# Second-order perturbation theory made rigorous with dressed annihilators: one S–O σ bond and two lone pairs of sulfuric acid

Sulfuric acid (H₂O₄S, SMILES OS(=O)(=O)O, with its heavy atoms numbered from the left). Bond lengths in Å: S–O5 1.59. We keep 6 electrons in 4 localized RHF/6-31G orbitals, and freeze the other 44. Filled in the mean field: 1 = σ(S–O5), 2 = sp(O5), 3 = p(O3). Empty: 4 = σ*(S–O5).

H = Σ h_pq E_pq + ½ Σ (pq|rs) (E_pq E_rs − δ_qr E_ps), where E_pq = a†_p↑ a_q↑ + a†_p↓ a_q↓. It is defined by these rounded integrals, in units of 5 millihartree, with h_pq = h_qp and (pq|rs) = (qp|rs) = (rs|pq). Any others are zero.
h11 = −694, h22 = −667, h33 = −456, h44 = −445, h12 = −63, h13 = −5, h14 = 64, h23 = 1, h24 = 17, h34 = −10
(11|11) = 146, (11|22) = 115, (11|33) = 55, (11|44) = 111, (22|22) = 178, (22|33) = 45, (22|44) = 93, (33|33) = 140, (33|44) = 64, (44|44) = 98
(12|12) = 8, (13|13) = 1, (14|14) = 27, (24|24) = 7, (34|34) = 7
(11|12) = 9, (11|13) = −2, (11|14) = −17, (11|23) = −1, (11|24) = −9, (11|34) = 9, (22|12) = 5, (22|13) = −5, (22|14) = −34, (22|24) = 2, (22|34) = 8, (33|12) = 2, (33|13) = 2, (33|14) = 8, (33|23) = −2, (33|24) = −2, (33|34) = −19, (44|12) = 4, (44|14) = −7, (44|23) = −1, (44|24) = −6, (44|34) = 5
(12|14) = −4, (12|23) = −1, (12|24) = −6, (13|14) = 4, (14|24) = −1, (14|34) = −2, (23|24) = 1, (24|34) = −1

Proved bounds are rounded outwards, and the gaps between them come from the printed numbers. Means, estimates and other approximate numbers below are rounded one at a time, so a list of them can miss its exact total in the last digit, and one that shows as zero may just be small.

The aim is to bound the lowest energy E of 6 electrons from below. The plan, which follows Hastings, is to square operators that annihilate the ground state to first order in the repulsion. Write E12 for E_pq with p = 1 and q = 2, n1 = E11, T12 = E12 + E21, a1 = a_1↑ and |A|² = A†A.

## Normal order about the mean field

The mean-field determinant Φ = |2220⟩ has the energy −2328, which is worked out below. Let i and j run over its filled orbitals and a and b over its empty ones, and count holes and excited electrons by x1 = 2 − n1, x2 = 2 − n2, x3 = 2 − n3 and x4 = n4. Then
H = −2328 + F + V + V† + W,
where V = ½ Σ (ia|jb) E_ai E_bj excites two electrons:
V = 13.5 E41² − E41E42 − 2 E41E43 + 3.5 E42² − E42E43 + 3.5 E43²
W is the rest of the repulsion, written with operators X_pq (p ≤ q) that give zero on Φ: the de-excitations E_ia, the T_ij and T_ab, and δn_p, which is n_p less its value in Φ. It is Σ (pq|rs) X_pq† X_rs, with a factor ½ on each term in which neither X is a de-excitation. That leaves a one-electron operator F. It is the Fock operator, measured from Φ,
217 x1 + 177 x2 + 117 x3 + 50 x4 − 45 T12 − 14 T13 + T14 − 3 T23 + T24
less the self-repulsion that W gives to a single hole or excited electron, which is ½ Σ_k (ik|kj) or ½ Σ_c (ac|cb), summed over the orbitals on its own side:
F = 139.5 x1 + 84 x2 + 46.5 x3 + x4 − 38 T12 − 14.5 T13 + T14 − 4 T23 + T24

## A trial state

H is small enough to diagonalize numerically, so we use the ground state and its energy to choose a short trial state, allowing up to seven configurations and 26 determinants in all. For an upper bound, mix these configurations, where |↑↓22⟩ means a†_1↑ a†_2↓ a†_3↑ a†_3↓ a†_4↑ a†_4↓ acting on the vacuum, and so on:
φ1 = |2220⟩
φ2 = |0222⟩
φ3 = |2202⟩
φ4 = |2022⟩
φ5 = |↑↓22⟩ − |↓↑22⟩
The determinant |2220⟩ has the energy −2·694 − 2·667 − 2·456 + 146 + 178 + 140 + 4·115 + 4·55 + 4·45 − 2·8 − 2·1 = −2328. By the Slater–Condon rules, the lower triangle of ⟨φi|H + 2328|φj⟩ is
φ1: 0
φ2: 27, 388
φ3: 7, 1, 330
φ4: 7, 8, 0, 372
φ5: 2, −90, 0, −82, 682
Take ψ = 100 φ1 − 7 φ2 − 2 φ3 − 2 φ4 − φ5. Then ⟨ψ|H + 2328|ψ⟩ = −22634 and ⟨ψ|ψ⟩ = 10059, so E ≤ −2328 − 22634/10059 ≤ −2330.25.

For comparison, second-order perturbation theory lowers the energy by Σ (ia|jb)(2 (ia|jb) − (ib|ja))/(ε_a + ε_b − ε_i − ε_j). With the diagonal of the Fock matrix as ε, and one term for each set of orbitals, that is 729/534 + 2/494 + 8/434 + 49/454 + 2/394 + 49/334 ≈ 1.65. It is an estimate, and not a bound in either direction.

## Dropping the rest of the repulsion

W gives zero on Φ, so dropping it costs nothing at first order. But it has to be nonnegative, and the factor ½, or the rounding of the integrals, can spoil that. Here T12² has the coefficient 4, |E24|² has 7 and each of their cross terms −6, whose square is more than the product. Add a little of some |X|², and pay for that out of F, using |E_ia|² ≤ x_i + x_a, δn_p² ≤ 2 x_p, and T_pq² ≤ 2 x_p + 2 x_q for two filled or two empty orbitals. Where W has some to spare, it can give to F instead, because an integer q has q² ≥ ±q. We tune these amounts numerically for the best bound, together with the weights of the squares in the next section.

Since the δn add up to zero, δn4 can be eliminated, and an exact Cholesky factorization of the coefficients then shows that
W + 3.8 T12² + 1.6 T13² + 1.3|E14|² + T23² + 2.5|E24|² + 8.5|E34|² − 1.5 δn4² − 5.2(δn1 + δn4)² ≥ 0.
Use (δn1 + δn4)² ≥ −x1 + x4. The terms after W are at most 17.3 x1 + 12.1 x2 + 13.7 x3 + 5.6 x4, which comes out of F.

## Dressing the annihilators

To first order the ground state is (1 − ½ Σ t_iajb E_ai E_bj) Φ, for some amplitudes t. To that order it is annihilated by a_a + θ_a and by a_i† + θ_i, where
θ_a = Σ t_iajb a_i E_bj (summed over i, j, b) and θ_i = −Σ t_iajb a_a† E_bj (summed over a, j, b).
Square each of these with a weight w_p, and add its partner w_p |θ_p†|², and the same for spin down. The squares contain w_p x_p, which comes out of F. Their cross terms add up to exactly V + V† if
t_iajb = (ia|jb)/(w_i + w_a + w_j + w_b).
What remains is the anticommutator w_p (θ†θ + θθ†), in which the partner has cancelled the terms with six fermion operators. To bound it, expand θ = Σ c_m m, where each m is a different product of three operators that create holes or excited electrons. Each m†m + mm† is at most 1. If m and m′ have no factor in common, m† anticommutes with m′. If they share one or two factors, their cross terms are at most ½ |c c′| or |c c′| times the number of holes and excited electrons in the spin orbitals that they don't share.

The constants add up to the second-order formula with w_a in place of ε_a and −w_i in place of ε_i, so the weights should be as large as F allows. Its coefficients of x, after paying for W, are (122.2, 71.9, 32.8, −4.6). There are as many holes as excited electrons, so a chemical potential can move any amount from one side to the other. Only the sums w_i + w_a matter, and the tightest limit is about w3 + w4 ≤ 28.2. It can be worth exceeding a limit, but then the leftover one-electron operator goes negative, and that is paid for below. To avoid that, some must also be kept back for the cross terms, and a term b T_pq between two filled or two empty orbitals needs the amounts kept back from them to have a product of about b² or more. We alternate between tuning and adjusting what is kept back for the cross terms, and stop after three adjustments. Tuning the weights numerically, together with the changes to W, gives
w1 = 60, w2 = 17, w3 = 8, w4 = 8.1
The second-order formula then gives 729/136.2 + 2/93.2 + 8/84.2 + 49/50.2 + 2/41.2 + 49/32.2 ≈ 8.02.
With Σ for the sum over the two spins, and rounding up,
θ1 = −(27/136.2) a4†E41 + (1/93.2) a4†E42 + (2/84.2) a4†E43
60 Σ (θ1†θ1 + θ1θ1†) ≤ 4.8 + 0.42 x1 + 0.15 x2 + 0.3 x3
θ2 = (1/93.2) a4†E41 − (7/50.2) a4†E42 + (1/41.2) a4†E43
17 Σ (θ2†θ2 + θ2θ2†) ≤ 0.69 + 0.03 x1 + 0.09 x2 + 0.07 x3
θ3 = (2/84.2) a4†E41 + (1/41.2) a4†E42 − (7/32.2) a4†E43
8 Σ (θ3†θ3 + θ3θ3†) ≤ 0.78 + 0.05 x1 + 0.05 x2 + 0.09 x3
θ4 = (27/136.2) a1E41 − (1/93.2) a1E42 − (2/84.2) a1E43 − (1/93.2) a2E41 + (7/50.2) a2E42 − (1/41.2) a2E43 − (2/84.2) a3E41 − (1/41.2) a3E42 + (7/32.2) a3E43
8.1 Σ (θ4†θ4 + θ4θ4†) ≤ 1.76 + 0.95 x1 + 0.82 x2 + 1.03 x3

Subtracting all this leaves the one-electron operator
60.75 x1 + 53.79 x2 + 23.31 x3 − 12.7 x4 − 38 T12 − 14.5 T13 + T14 − 4 T23 + T24
It is zero in Φ. Filling the lowest eigenvectors of its matrix, with their eigenvalues bounded in exact arithmetic, shows that it is never below −0.09. Hence
E ≥ −2328 − 4.8 − 0.69 − 0.78 − 1.76 − 0.09 = −2336.12

The lower bound is at most 5.87 below the upper bound. Evaluating each nonnegative part in ψ shows where that slack lies.

| part | slack |
| --- | --- |
| the squares of the dressed operators | 4.33 |
| their partners | 0.03 |
| the bounds on the anticommutators | 0.05 |
| the dropped W, and the bounds on the terms added to it | 0.98 |
| the leftover one-electron operator | 0.48 |

We also tried keeping parts of |E14|², |E24|² and |E34|² back from W and dressing them too, but tuning showed that little or nothing is worth keeping, so we stay with the simpler proof. For such a try we roughly estimate each de-excitation's gain, and take up to four, in the order of their orbitals, from those whose estimates are over 8% of the largest.

## Result

So −2336.12 ≤ E ≤ −2330.25 is proved for this Hamiltonian. The window is 5.87 wide (about 29 millihartree), against the 2.25 by which the upper bound lies below the mean-field determinant. Diagonalizing in floating point gives E ≈ −2330.36, which isn't part of the proof.

# The same method for one N–H σ bond and one N–O σ bond of methoxyamine with its C–O–N–H7 dihedral at 0°

Methoxyamine (CH₅NO, SMILES CON), turned about its O–N bond so that the dihedral C–O–N–H7 is 0° (from 123°). Bond lengths in Å: O–N 1.43; N–H8 1.02. We keep 4 electrons in 4 localized RHF/cc-pVDZ orbitals, and freeze the other 22. Filled in the mean field: 1 = σ(O–N), 2 = σ(N–H8). Empty: 3 = σ*(O–N), 4 = σ*(N–H8).

H = Σ h_pq E_pq + ½ Σ (pq|rs) (E_pq E_rs − δ_qr E_ps), where E_pq = a†_p↑ a_q↑ + a†_p↓ a_q↓. It is defined by these rounded integrals, in units of 10 millihartree, with h_pq = h_qp and (pq|rs) = (qp|rs) = (rs|pq). Any others are zero.
h11 = −249, h22 = −248, h33 = −168, h44 = −143, h12 = −18, h13 = 17, h14 = −3, h23 = 8, h24 = −24, h34 = 4
(11|11) = 76, (11|22) = 45, (11|33) = 70, (11|44) = 42, (22|22) = 78, (22|33) = 49, (22|44) = 68, (33|33) = 71, (33|44) = 46, (44|44) = 66
(12|12) = 2, (13|13) = 20, (14|14) = 1, (23|23) = 3, (24|24) = 17, (34|34) = 2
(11|12) = 3, (11|13) = 5, (11|23) = −4, (11|24) = 10, (11|34) = −1, (22|12) = 1, (22|13) = −12, (22|14) = 2, (22|23) = −1, (22|24) = 6, (33|12) = 2, (33|13) = 1, (33|14) = −1, (33|23) = −3, (33|24) = 12, (44|12) = 1, (44|13) = −11, (44|14) = 2, (44|24) = 2
(12|13) = −1, (12|14) = 1, (12|23) = −2, (12|24) = 1, (12|34) = −2, (13|14) = −1, (13|24) = −5, (13|34) = −1, (14|23) = −1, (14|24) = −1, (14|34) = −2, (23|24) = −1, (23|34) = 2, (24|34) = 1

The aim is to bound the lowest energy E of 4 electrons from below.

## Normal order about the mean field

The mean-field determinant Φ = |2200⟩ has the energy −664, which is worked out below. Let i and j run over its filled orbitals and a and b over its empty ones, and count holes and excited electrons by x1 = 2 − n1, x2 = 2 − n2, x3 = n3 and x4 = n4. Then
H = −664 + F + V + V† + W,
where V = ½ Σ (ia|jb) E_ai E_bj excites two electrons:
V = 10 E31² − E31E41 − 5 E31E42 + 0.5 E41² − E41E32 − E41E42 + 1.5 E32² − E32E42 + 8.5 E42²
W is the rest of the repulsion, written with operators X_pq (p ≤ q) that give zero on Φ: the de-excitations E_ia, the T_ij and T_ab, and δn_p, which is n_p less its value in Φ. That leaves a one-electron operator F. It is the Fock operator, measured from Φ,
85 x1 + 82 x2 + 47 x3 + 59 x4 − 14 T12 + T24 + 4 T34
less the self-repulsion that W gives to a single hole or excited electron, which is ½ Σ_k (ik|kj) or ½ Σ_c (ac|cb), summed over the orbitals on its own side:
F = 46 x1 + 42 x2 + 10.5 x3 + 25 x4 − 12 T12 + T24 + 4 T34

## A trial state

H is small enough to diagonalize numerically, so we use the ground state and its energy to choose a short trial state, allowing up to seven configurations and 26 determinants in all. For an upper bound, mix these configurations, where |↑↓02⟩ means a†_1↑ a†_2↓ a†_4↑ a†_4↓ acting on the vacuum, and so on:
φ1 = |2200⟩
φ2 = |0220⟩
φ3 = |2002⟩
φ4 = |↑↑↓↓⟩ + |↑↓↑↓⟩ − 2|↑↓↓↑⟩ − 2|↓↑↑↓⟩ + |↓↑↓↑⟩ + |↓↓↑↑⟩
φ5 = |0022⟩
φ6 = |↑↓02⟩ − |↓↑02⟩
φ7 = |2020⟩
The determinant |2200⟩ has the energy −2·249 − 2·248 + 76 + 78 + 4·45 − 2·2 = −664. By the Slater–Condon rules, the lower triangle of ⟨φi|H + 664|φj⟩ is
φ1: 0
φ2: 20, 171
φ3: 17, 0, 188
φ4: 30, 18, 18, 2310
φ5: 0, 17, 20, 30, 359
φ6: 2, 0, −24, 24, 0, 392
φ7: 3, 2, 2, −12, 1, 0, 217
Take ψ = 100 φ1 − 11 φ2 − 9 φ3 − φ4 + φ5 − φ6 − φ7. Then ⟨ψ|H + 664|ψ⟩ = −42807 and ⟨ψ|ψ⟩ = 10218, so E ≤ −664 − 42807/10218 ≤ −668.18.

For comparison, second-order perturbation theory lowers the energy by Σ (ia|jb)(2 (ia|jb) − (ib|ja))/(ε_a + ε_b − ε_i − ε_j). With the diagonal of the Fock matrix as ε, and one term for each set of orbitals, that is 400/264 + 2/276 + 84/273 + 1/288 + 2/285 + 9/258 + 2/270 + 289/282 ≈ 2.91.

## Dropping the rest of the repulsion

W gives zero on Φ, so dropping it costs nothing at first order. But it has to be nonnegative, and the factor ½, or the rounding of the integrals, can spoil that. Here |E14|² has the coefficient 1, T34² has 1 and each of their cross terms −2, whose square is more than the product. Add a little of some |X|², and pay for that out of F, using |E_ia|² ≤ x_i + x_a, δn_p² ≤ 2 x_p, and T_pq² ≤ 2 x_p + 2 x_q for two filled or two empty orbitals. Where W has some to spare, it can give to F instead, because an integer q has q² ≥ ±q.

Since the δn add up to zero, δn4 can be eliminated, and an exact Cholesky factorization of the coefficients then shows that
W + 1.1 δn4² + 0.4 T12² + 2.3|E14|² + 1.7|E23|² + 1.2 T34² − 0.8 δn1² − 2.2 δn2² ≥ 0.
The terms after W are at most 2.3 x1 + 0.3 x2 + 4.1 x3 + 6.9 x4, which comes out of F.

## Dressing the annihilators

The constants add up to the second-order formula with w_a in place of ε_a and −w_i in place of ε_i, so the weights should be as large as F allows. Its coefficients of x, after paying for W, are (43.7, 41.7, 6.4, 18.1). Only the sums w_i + w_a matter, and the tightest limit is about w2 + w3 ≤ 48.1. It can be worth exceeding a limit, but then the leftover one-electron operator goes negative, and that is paid for below. Tuning the weights numerically, together with the changes to W, gives
w1 = 19, w2 = 12, w3 = 12, w4 = 20
The second-order formula then gives 400/62 + 2/70 + 84/63 + 1/78 + 2/71 + 9/48 + 2/56 + 289/64 ≈ 12.59.
With Σ for the sum over the two spins, and rounding up,
θ1 = −(20/62) a3†E31 + (1/70) a3†E41 + (5/63) a3†E42 + (1/70) a4†E31 − (1/78) a4†E41 + (1/63) a4†E32 + (1/71) a4†E42
19 Σ (θ1†θ1 + θ1θ1†) ≤ 4.39 + 0.56 x1 + 0.69 x2 + 0.87 x3 + 0.95 x4
θ2 = (1/63) a3†E41 − (3/48) a3†E32 + (1/56) a3†E42 + (5/63) a4†E31 + (1/71) a4†E41 + (1/56) a4†E32 − (17/64) a4†E42
12 Σ (θ2†θ2 + θ2θ2†) ≤ 2.07 + 0.48 x1 + 0.4 x2 + 0.77 x3 + 0.73 x4
θ3 = (20/62) a1E31 − (1/70) a1E41 − (5/63) a1E42 − (1/63) a2E41 + (3/48) a2E32 − (1/56) a2E42
12 Σ (θ3†θ3 + θ3θ3†) ≤ 2.86 + 0.69 x1 + 0.74 x2 + 0.44 x3 + 0.54 x4
θ4 = −(1/70) a1E31 + (1/78) a1E41 − (1/63) a1E32 − (1/71) a1E42 − (5/63) a2E31 − (1/71) a2E41 − (1/56) a2E32 + (17/64) a2E42
20 Σ (θ4†θ4 + θ4θ4†) ≤ 3.29 + 0.92 x1 + 0.83 x2 + 0.76 x3 + 0.6 x4

Subtracting all this leaves the one-electron operator
22.05 x1 + 27.04 x2 − 8.44 x3 − 4.72 x4 − 12 T12 + T24 + 4 T34
It is zero in Φ. Filling the lowest eigenvectors of its matrix, with their eigenvalues bounded in exact arithmetic, shows that it is never below −0.26. Hence
E ≥ −664 − 4.39 − 2.07 − 2.86 − 3.29 − 0.26 = −676.87

The lower bound is at most 8.69 below the upper bound.

| part | slack |
| --- | --- |
| the squares of the dressed operators | 5.73 |
| their partners | 0.13 |
| the bounds on the anticommutators | 0.26 |
| the dropped W, and the bounds on the terms added to it | 1.59 |
| the leftover one-electron operator | 0.96 |
| rounding of the total and of the rows above | 0.02 |

We also tried keeping parts of |E13|² and |E24|² back from W and dressing them too, but that raised the bound by only about 0.55, so we stay with the simpler proof.

## Result

So −676.87 ≤ E ≤ −668.18 is proved for this Hamiltonian. The window is 8.69 wide (about 87 millihartree), against the 4.18 by which the upper bound lies below the mean-field determinant. Diagonalizing in floating point gives E ≈ −668.29, which isn't part of the proof.

# The same method for 6 electrons in 5 orbitals of dimethylformamide with its C4–O bond stretched to 1.35 Å

Dimethylformamide (C₃H₇NO, SMILES CN(C)C=O, with its heavy atoms numbered from the left), with its C4–O bond stretched from 1.21 to 1.35 Å. Bond lengths in Å: C4–H12 1.11. We keep 6 electrons in 5 localized RHF/6-31G orbitals, and freeze the other 34. Filled in the mean field: 1 = σ(C4–H12), 2 = π(C4–O), 3 = σ(C4–O). Empty: 4 = σ*(C4–O), 5 = σ*(C4–H12).

H = Σ h_pq E_pq + ½ Σ (pq|rs) (E_pq E_rs − δ_qr E_ps), where E_pq = a†_p↑ a_q↑ + a†_p↓ a_q↓. It is defined by these rounded integrals, in units of 5 millihartree, with h_pq = h_qp and (pq|rs) = (qp|rs) = (rs|pq). Any others are zero.
h11 = −572, h22 = −559, h33 = −742, h44 = −505, h55 = −395, h13 = −24, h14 = −19, h15 = −64, h34 = 22, h35 = 1, h45 = −14
(11|11) = 140, (11|22) = 63, (11|33) = 80, (11|44) = 82, (11|55) = 129, (22|22) = 121, (22|33) = 118, (22|44) = 113, (22|55) = 64, (33|33) = 161, (33|44) = 144, (33|55) = 82, (44|44) = 139, (44|55) = 84, (55|55) = 128
(12|12) = 2, (13|13) = 2, (14|14) = 4, (15|15) = 32, (23|23) = 11, (24|24) = 6, (25|25) = 1, (34|34) = 37, (35|35) = 3, (45|45) = 4
(11|13) = 2, (11|14) = −3, (11|15) = 3, (11|34) = 17, (11|35) = 5, (11|45) = 2, (22|13) = 1, (22|14) = 5, (22|15) = 12, (22|34) = −22, (22|35) = −2, (22|45) = 1, (33|13) = 2, (33|14) = 7, (33|15) = 20, (33|34) = −13, (33|35) = −3, (44|13) = 1, (44|14) = 5, (44|15) = 21, (44|34) = −12, (44|35) = −3, (44|45) = −1, (55|13) = 1, (55|14) = −3, (55|15) = −1, (55|34) = 17, (55|35) = 4, (55|45) = 1
(12|23) = 1, (12|24) = 1, (12|25) = 1, (13|14) = 3, (13|15) = 3, (13|34) = 3, (13|35) = 2, (13|45) = 2, (14|15) = 2, (14|34) = −2, (14|35) = 2, (14|45) = 3, (15|34) = 7, (15|35) = −1, (15|45) = −3, (23|24) = −3, (23|25) = 1, (24|25) = 1, (34|35) = 1, (34|45) = −2, (35|45) = 3

The aim is to bound the lowest energy E of 6 electrons from below.

## Normal order about the mean field

The mean-field determinant Φ = |22200⟩ has the energy −2310, which is worked out below. Let i and j run over its filled orbitals and a and b over its empty ones, and count holes and excited electrons by x1 = 2 − n1, x2 = 2 − n2, x3 = 2 − n3, x4 = n4 and x5 = n5. Then
H = −2310 + F + V + V† + W,
where V = ½ Σ (ia|jb) E_ai E_bj excites two electrons:
V = 2 E41² + 2 E41E51 − 2 E41E43 + 2 E41E53 + 16 E51² + 7 E51E43 − E51E53 + 3 E42² + E42E52 + 0.5 E52² + 18.5 E43² + E43E53 + 1.5 E53²
W is the rest of the repulsion, written with operators X_pq (p ≤ q) that give zero on Φ: the de-excitations E_ia, the T_ij and T_ab, and δn_p, which is n_p less its value in Φ. That leaves a one-electron operator F. It is the Fock operator, measured from Φ,
150 x1 + 89 x2 + 198 x3 + 126 x4 + 119 x5 − 19 T13 − 2 T14 − T34 − 12 T45
less the self-repulsion that W gives to a single hole or excited electron, which is ½ Σ_k (ik|kj) or ½ Σ_c (ac|cb), summed over the orbitals on its own side:
F = 78 x1 + 22 x2 + 111 x3 + 54.5 x4 + 53 x5 − 16.5 T13 − 2 T14 − T34 − 12 T45

## A trial state

H is small enough to diagonalize numerically, so we use the ground state and its energy to choose a short trial state, allowing up to seven configurations and 26 determinants in all. For an upper bound, mix these configurations, where |↑2↓20⟩ means a†_1↑ a†_2↑ a†_2↓ a†_3↓ a†_4↑ a†_4↓ acting on the vacuum, and so on:
φ1 = |22200⟩
φ2 = |22020⟩
φ3 = |02202⟩
φ4 = |↑2↑↓↓⟩ − 2|↑2↓↑↓⟩ + |↑2↓↓↑⟩ + |↓2↑↑↓⟩ − 2|↓2↑↓↑⟩ + |↓2↓↑↑⟩
φ5 = |20220⟩
φ6 = |02022⟩
φ7 = |↑2↓20⟩ − |↓2↑20⟩
The determinant |22200⟩ has the energy −2·572 − 2·559 − 2·742 + 140 + 121 + 161 + 4·63 + 4·80 + 4·118 − 2·2 − 2·2 − 2·11 = −2310. By the Slater–Condon rules, the lower triangle of ⟨φi|H + 2310|φj⟩ is
φ1: 0
φ2: 37, 446
φ3: 32, 0, 354
φ4: 42, 30, 30, 5118
φ5: 6, 11, 0, 0, 250
φ6: 0, 32, 37, 42, 0, 802
φ7: 4, −34, 0, 78, −2, −2, 820
Take ψ = 500 φ1 − 41 φ2 − 45 φ3 − 4 φ4 − 10 φ5 + 4 φ6 − 4 φ7. Then ⟨ψ|H + 2310|ψ⟩ = −1605836 and ⟨ψ|ψ⟩ = 254046, so E ≤ −2310 − 1605836/254046 ≤ −2316.32.

For comparison, second-order perturbation theory lowers the energy by Σ (ia|jb)(2 (ia|jb) − (ib|ja))/(ε_a + ε_b − ε_i − ε_j). With the diagonal of the Fock matrix as ε, and one term for each set of orbitals, that is 16/552 + 8/545 + 8/600 + 156/593 + 1024/538 + 2/586 + 36/430 + 2/423 + 1/416 + 1369/648 + 2/641 + 9/634 ≈ 4.45.

## Dropping the rest of the repulsion

W gives zero on Φ, so dropping it costs nothing at first order. But it has to be nonnegative, and the factor ½, or the rounding of the integrals, can spoil that. Here T13² has the coefficient 1, |E14|² has 4 and each of their cross terms 3, whose square is more than the product. Add a little of some |X|², and pay for that out of F, using |E_ia|² ≤ x_i + x_a, δn_p² ≤ 2 x_p, and T_pq² ≤ 2 x_p + 2 x_q for two filled or two empty orbitals. Where W has some to spare, it can give to F instead, because an integer q has q² ≥ ±q.

Since the δn add up to zero, δn5 can be eliminated, and an exact Cholesky factorization of the coefficients then shows that
W + 2.3 δn2² + 2.5 δn4² + 3.7 δn5² + 0.9 T13² + 5|E14|² + 0.1|E25|² + 1.8|E34|² + 5|E35|² + 0.5 T45² − 6.4 δn1² − 6.8 δn3² ≥ 0.
The terms after W are at most 0.4 x1 + 4.7 x2 + 1.8 x3 + 12.8 x4 + 13.5 x5, which comes out of F.

## Dressing the annihilators

The constants add up to the second-order formula with w_a in place of ε_a and −w_i in place of ε_i, so the weights should be as large as F allows. Its coefficients of x, after paying for W, are (77.6, 17.3, 109.2, 41.7, 39.5). Only the sums w_i + w_a matter, and the tightest limit is about w2 + w5 ≤ 56.8. It can be worth exceeding a limit, but then the leftover one-electron operator goes negative, and that is paid for below. Tuning the weights numerically, together with the changes to W, gives
w1 = 58, w2 = 20, w3 = 94, w4 = 20, w5 = 23
The second-order formula then gives 16/156 + 8/159 + 8/192 + 156/195 + 1024/162 + 2/198 + 36/80 + 2/83 + 1/86 + 1369/228 + 2/231 + 9/234 ≈ 13.86.
With Σ for the sum over the two spins, and rounding up,
θ1 = −(4/156) a4†E41 − (2/159) a4†E51 + (2/192) a4†E43 − (2/195) a4†E53 − (2/159) a5†E41 − (32/162) a5†E51 − (7/195) a5†E43 + (1/198) a5†E53
58 Σ (θ1†θ1 + θ1θ1†) ≤ 4.9 + 0.61 x1 + 0.7 x3 + 1.26 x4 + 1.22 x5
θ2 = −(6/80) a4†E42 − (1/83) a4†E52 − (1/83) a5†E42 − (1/86) a5†E52
20 Σ (θ2†θ2 + θ2θ2†) ≤ 0.25 + 0.07 x4 + 0.07 x5
θ3 = (2/192) a4†E41 − (7/195) a4†E51 − (37/228) a4†E43 − (1/231) a4†E53 − (2/195) a5†E41 + (1/198) a5†E51 − (1/231) a5†E43 − (3/234) a5†E53
94 Σ (θ3†θ3 + θ3θ3†) ≤ 5.4 + 0.94 x1 + 0.8 x3 + 1.1 x4 + 1.16 x5
θ4 = (4/156) a1E41 + (2/159) a1E51 − (2/192) a1E43 + (2/195) a1E53 + (6/80) a2E42 + (1/83) a2E52 − (2/192) a3E41 + (7/195) a3E51 + (37/228) a3E43 + (1/231) a3E53
20 Σ (θ4†θ4 + θ4θ4†) ≤ 1.41 + 0.42 x1 + 0.33 x2 + 0.61 x3 + 0.2 x4 + 0.23 x5
θ5 = (2/159) a1E41 + (32/162) a1E51 + (7/195) a1E43 − (1/198) a1E53 + (1/83) a2E42 + (1/86) a2E52 + (2/195) a3E41 − (1/198) a3E51 + (1/231) a3E43 + (3/234) a3E53
23 Σ (θ5†θ5 + θ5θ5†) ≤ 1.93 + 0.39 x1 + 0.08 x2 + 0.36 x3 + 0.29 x4 + 0.25 x5

Subtracting all this leaves the one-electron operator
17.24 x1 − 3.11 x2 + 12.73 x3 + 18.78 x4 + 13.57 x5 − 16.5 T13 − 2 T14 − T34 − 12 T45
It is zero in Φ. Filling the lowest eigenvectors of its matrix, with their eigenvalues bounded in exact arithmetic, shows that it is never below −0.32. Hence
E ≥ −2310 − 4.9 − 0.25 − 5.4 − 1.41 − 1.93 − 0.32 = −2324.21

The lower bound is at most 7.89 below the upper bound.

| part | slack |
| --- | --- |
| the squares of the dressed operators | 4.08 |
| their partners | 0.10 |
| the bounds on the anticommutators | 0.21 |
| the dropped W, and the bounds on the terms added to it | 2.23 |
| the leftover one-electron operator | 1.27 |

We also tried keeping parts of |E15|² and |E34|² back from W and dressing them too, but that didn't raise the bound, so we stay with the simpler proof.

## Result

So −2324.21 ≤ E ≤ −2316.32 is proved for this Hamiltonian. The window is 7.89 wide (about 39 millihartree), against the 6.32 by which the upper bound lies below the mean-field determinant. Diagonalizing in floating point gives E ≈ −2316.51, which isn't part of the proof.